Bounds on the charge gap of oxazole in the extended Hubbard model

The molecule is C₃H₃NO, with the SMILES c1cocn1. Its five heavy atoms, numbered in that order, have one π orbital each, and the five bonds are 1–2–3–4–5 and 1–5. The Hamiltonian is H = −t Σ hᵢⱼ + Σ εᵢnᵢ + U Σ nᵢ↑nᵢ↓ + V Σ (nᵢ − zᵢ)(nⱼ − zⱼ), where hᵢⱼ = Σσ (c†ᵢσ cⱼσ + h.c.) hops along a bond. Here t = 1, U = 8 and V = 1 on the bonds, so energies are in units of t. The site energy εᵢ is −6 on oxygen 3, −0.5 on nitrogen 5, and 0 elsewhere. The core charge zᵢ is 2 on atom 3, and 1 elsewhere.

E(N) is the lowest energy of this finite lattice model with N π electrons and any spin. We bound Δ = E(7) + E(5) − 2E(6), the model's ionization energy less its electron affinity.

Bounds are rounded outwards (lower ones down, upper ones up). Differences and percentages come from the printed numbers.

The Hückel levels are −6.3263, −1.7362, −0.6798, 0.7767 and 1.4656, so six free electrons close a shell below a gap of 1.4565. Atom by atom, the frontier orbitals are (0.46, 0.64, −0.02, −0.52, −0.33) at −0.6798 and (0.24, −0.54, 0.18, −0.70, 0.36) at 0.7767. The interaction alone is least for occupations such as 11111, 12111 and 12121, with 5, 6 and 7 electrons.

energy | N = 5 | N = 6 | N = 7 | second difference
free electrons | −16.8048 | −17.4846 | −16.7079 | 1.4565
least interaction energy | 0 | 7 | 14 | 0
best determinant found (upper bounds) | −8.069 | −5.740 | 1.152 | 4.563
numerical eigenvector (upper bounds) | −8.693 | −6.194 | 0.687 | 4.382

The numerical eigenvectors have spins 1/2, 0 and 1/2. To prove Δ > 0, lower bounds on E(5) and E(7) must add up to more than 2×(−6.194) = −12.388. For each N we minimize ⟨H⟩ over moments for which ⟨A†B⟩ is a positive semidefinite matrix and ⟨A†(Σnᵢ − N)⟩ = 0, and verify the dual solution in interval arithmetic. For N = 5 and 7 every multiplet has a member with total Sᶻ = ½, so that is fixed too. Operators that lead to an impossible sector are set to annihilate the state. Rung 0 draws A and B from 1, cᵢσ, nᵢ, nᵢ↑nᵢ↓, cᵢ↑cᵢ↓ and the spins Sᵢ, and each later rung adds a family, all together with adjoints, spin-rotated images and i ↔ j.

rung | added | most moments | seconds | E(5) ≥ | E(6) ≥ | E(7) ≥ | Δ ≥ | Δ ≤
0 | – | 145 | 0.2 | −12.355 | −9.529 | −1.138 | −1.105 | 11.052
1 | nᵢ↓cᵢ↑ on the 5 atoms | 205 | 0.3 | −9.623 | −6.723 | −0.194 | 2.571 | 5.440
2 | c†c and cc on all 10 pairs (the D, Q and G conditions) | 595 | 3.1 | −8.915 | −6.278 | 0.677 | 4.150 | 4.550
3 | Sᶻᵢcⱼ↑ + S⁻ᵢcⱼ↓ on the 5 bonds | 725 | 3.7 | −8.876 | −6.242 | 0.677 | 4.189 | 4.478
4 | nᵢcⱼ↑ on the 5 bonds | 965 | 6.3 | −8.827 | −6.227 | 0.680 | 4.241 | 4.448
5 | c†ⱼ↓cᵢ↑cᵢ↓ on the 5 bonds | 1275 | 10 | −8.794 | −6.214 | 0.682 | 4.276 | 4.422
6 | Sᶻᵢcₖ↑ + S⁻ᵢcₖ↓ on the 5 pairs i, k two bonds apart | 1595 | 16 | −8.750 | −6.203 | 0.684 | 4.322 | 4.400

Rung 1 is the first to prove Δ > 0. By the last, six electrons are favoured over both 5 and 7 for every chemical potential between −6.194 + 8.750 = 2.556 and 0.684 + 6.194 = 6.878. From rung 1 on, the interaction provably widens the free gap of 1.4565. Rung 2 shows that the determinants' 4.563 is too high. The last brackets on the three energies are 0.057, 0.009 and 0.003 wide, which makes that on Δ 0.078 wide, or 1.8% of the trial states' |Δ|.

Rung 6 gives these bounds when it is told less about the sector.

rung 6 with | E(5) ≥ | E(6) ≥ | E(7) ≥ | Δ ≥ | Δ ≤
no condition on Sᶻ | −8.835 | −6.203 | 0.655 | 4.208 | 4.400
only ⟨Σnᵢ⟩ = N | −8.844 | −6.203 | 0.651 | 4.195 | 4.400

These are some of the last rung's uncertified moments, with the trial states' in brackets.

moment | N = 5 | N = 6 | N = 7
⟨n₁⟩ | 0.949 (0.954) | 1.007 (1.006) | 1.235 (1.234)
⟨n₂⟩ | 0.888 (0.876) | 1.033 (1.032) | 1.194 (1.193)
⟨n₃⟩ | 1.292 (1.303) | 1.909 (1.912) | 1.939 (1.940)
⟨n₄⟩ | 0.892 (0.883) | 1.025 (1.024) | 1.220 (1.219)
⟨n₅⟩ | 0.979 (0.985) | 1.026 (1.026) | 1.413 (1.414)
Σ⟨nᵢ↑nᵢ↓⟩ | 0.438 (0.445) | 1.165 (1.165) | 2.076 (2.076)

For other values of V rung 6 gives:

V | E(5) | E(6) | E(7) | Δ ≥ | trial Δ | Δ ≤
0 | [−8.604, −8.564] | [−5.994, −5.989] | [0.821, 0.822] | 4.195 | 4.236 | 4.246
2 | [−8.998, −8.875] | [−6.494, −6.468] | [0.448, 0.462] | 4.386 | 4.523 | 4.575
4 | [−10.254, −10.041] | [−7.770, −7.624] | [−0.977, −0.915] | 4.017 | 4.292 | 4.584
8 | [−25.840, −25.837] | [−19.391, −19.316] | [−9.043, −9.036] | 3.749 | 3.759 | 3.909